Sums of squares for a spin-½ chain with XXZ, ZXX and XX terms

Each site n ∈ ℤ has a spin ½, with Pauli matrices Xₙ, Yₙ, Zₙ, and

H = Σₙ [XₙXₙ₊₁Zₙ₊₂ + ZₙXₙ₊₁Xₙ₊₂ + XₙXₙ₊₁].

Bound the ground-state energy per site, e, by writing H as a constant plus squares.

Bounds are rounded outwards (lower ones down, upper ones up), but values after ≈ are rounded to the nearest. Gaps come from the printed numbers.

Term by term, e ≥ −3. Anticommuting terms do better, with a term shared among its translates where that helps: (0.5X₁X₂Z₃ + 0.5X₂X₃Z₄ + X₃X₄)² = 1.5 and ((1/3)Z₁X₂X₃ + (1/3)Z₂X₃X₄ + (1/3)Z₃X₄X₅)² = 1/3, so e ≥ −√1.5 − √(1/3) ≥ −1.803.

A square A†A has a nonnegative mean, and a Pauli string's lies in [−1, 1]. Write ≃ for equality once summed over translates.
A = 5 + 3X₃X₄ + 3X₁X₂Z₃ + 3X₂X₃Z₄ has A†A = 52 + 30X₃X₄ + 30X₁X₂Z₃ + 30X₂X₃Z₄ ≃ 52 + 30X₁X₂ + 60X₁X₂Z₃.
B = 5 + 3X₁X₂ + 3Z₁X₂X₃ + 3Z₂X₃X₄ has B†B = 52 + 30X₁X₂ + 30Z₁X₂X₃ + 30Z₂X₃X₄ ≃ 52 + 30X₁X₂ + 60Z₁X₂X₃.
The summand of H is then ≃ (1/60) A†A + (1/60) B†B − 26/15, so e ≥ −26/15 ≈ −1.7333.

A better choice:
C = 12 − 2Z₃ + 7X₂X₃ + 3Z₁X₂X₃ + 6Z₂X₃X₄ + 5Z₃X₄X₅ has C†C = 267 + 42Z₁ − 48Z₃ + 168X₂X₃ − 20X₄X₅ + 72Z₁X₂X₃ + 144Z₂X₃X₄ + 120Z₃X₄X₅ ≃ 267 − 6Z₁ + 148X₁X₂ + 336Z₁X₂X₃.
D = 10 − Z₃ + 6X₃X₄ + 4X₁X₂Z₃ + 5X₂X₃Z₄ + 2X₃X₄Z₅ has D†D = 182 − 20Z₃ + 24Z₅ − 8X₁X₂ + 120X₃X₄ + 80X₁X₂Z₃ + 100X₂X₃Z₄ + 40X₃X₄Z₅ ≃ 182 + 4Z₁ + 112X₁X₂ + 220X₁X₂Z₃.
The summand of H is then ≃ 0.00298 C†C + 0.00455 D†D − 1.62376 − 0.00032 Z₁ + 0.04936 X₁X₂ − 0.001 X₁X₂Z₃ − 0.00128 Z₁X₂X₃, so e ≥ −1.62376 − 0.00032 − 0.04936 − 0.001 − 0.00128 = −1.67572.

Matrix-product states of bond dimension χ give e ≤ −1.570 (χ = 2), −1.5918 (χ = 4) and −1.5920 (χ = 8 to 32). From its unrounded means, the best has ⟨C†C⟩ = 11.86 and ⟨D†D⟩ = 7.06. With their weights these contribute 0.0353 + 0.0321 = 0.0674 to its excess of about 0.0837 over −1.67572, and the leftover strings the rest. The best product state found has −1.5162, which puts the correlation energy at about 0.0758. Gaps to −1.5920 below are fractions of that.

A semidefinite program finds the best squares built from all strings, of limited length, in a window of sites, with leftover terms of H bounded by their size:

most factors | most sites spanned | window | strings | e ≥ | gap | time
1 | 1 | 4 | 13 | −3 | 19× | 0.02 s
1 | 1 | 12 | 37 | −3 | 19× | 0.03 s
2 | 2 | 4 | 40 | −1.748 | 206% | 0.03 s
2 | 2 | 10 | 112 | −1.716 | 164% | 0.2 s
2 | 3 | 6 | 100 | −1.634 | 55% | 0.1 s
3 | 3 | 4 | 112 | −1.733 | 186% | 0.08 s
3 | 3 | 6 | 208 | −1.5999 | 10% | 0.7 s
2 | 3 | 10 | 184 | −1.626 | 45% | 0.5 s
3 | 3 | 8 | 304 | −1.5963 | 5.7% | 3 s
3 | 4 | 6 | 397 | −1.5985 | 8.6% | 3 s

So −1.5963 ≤ e ≤ −1.5920. The lower bound comes from the row (3, 3, 8), by a separate certificate that is not printed.

uncertified mean | best row's optimum | trial state
XₙXₙ₊₁Zₙ₊₂ | −0.434 | −0.426
ZₙXₙ₊₁Xₙ₊₂ | −0.434 | −0.426
XₙXₙ₊₁ | −0.727 | −0.741
Zₙ | 0.411 | 0.416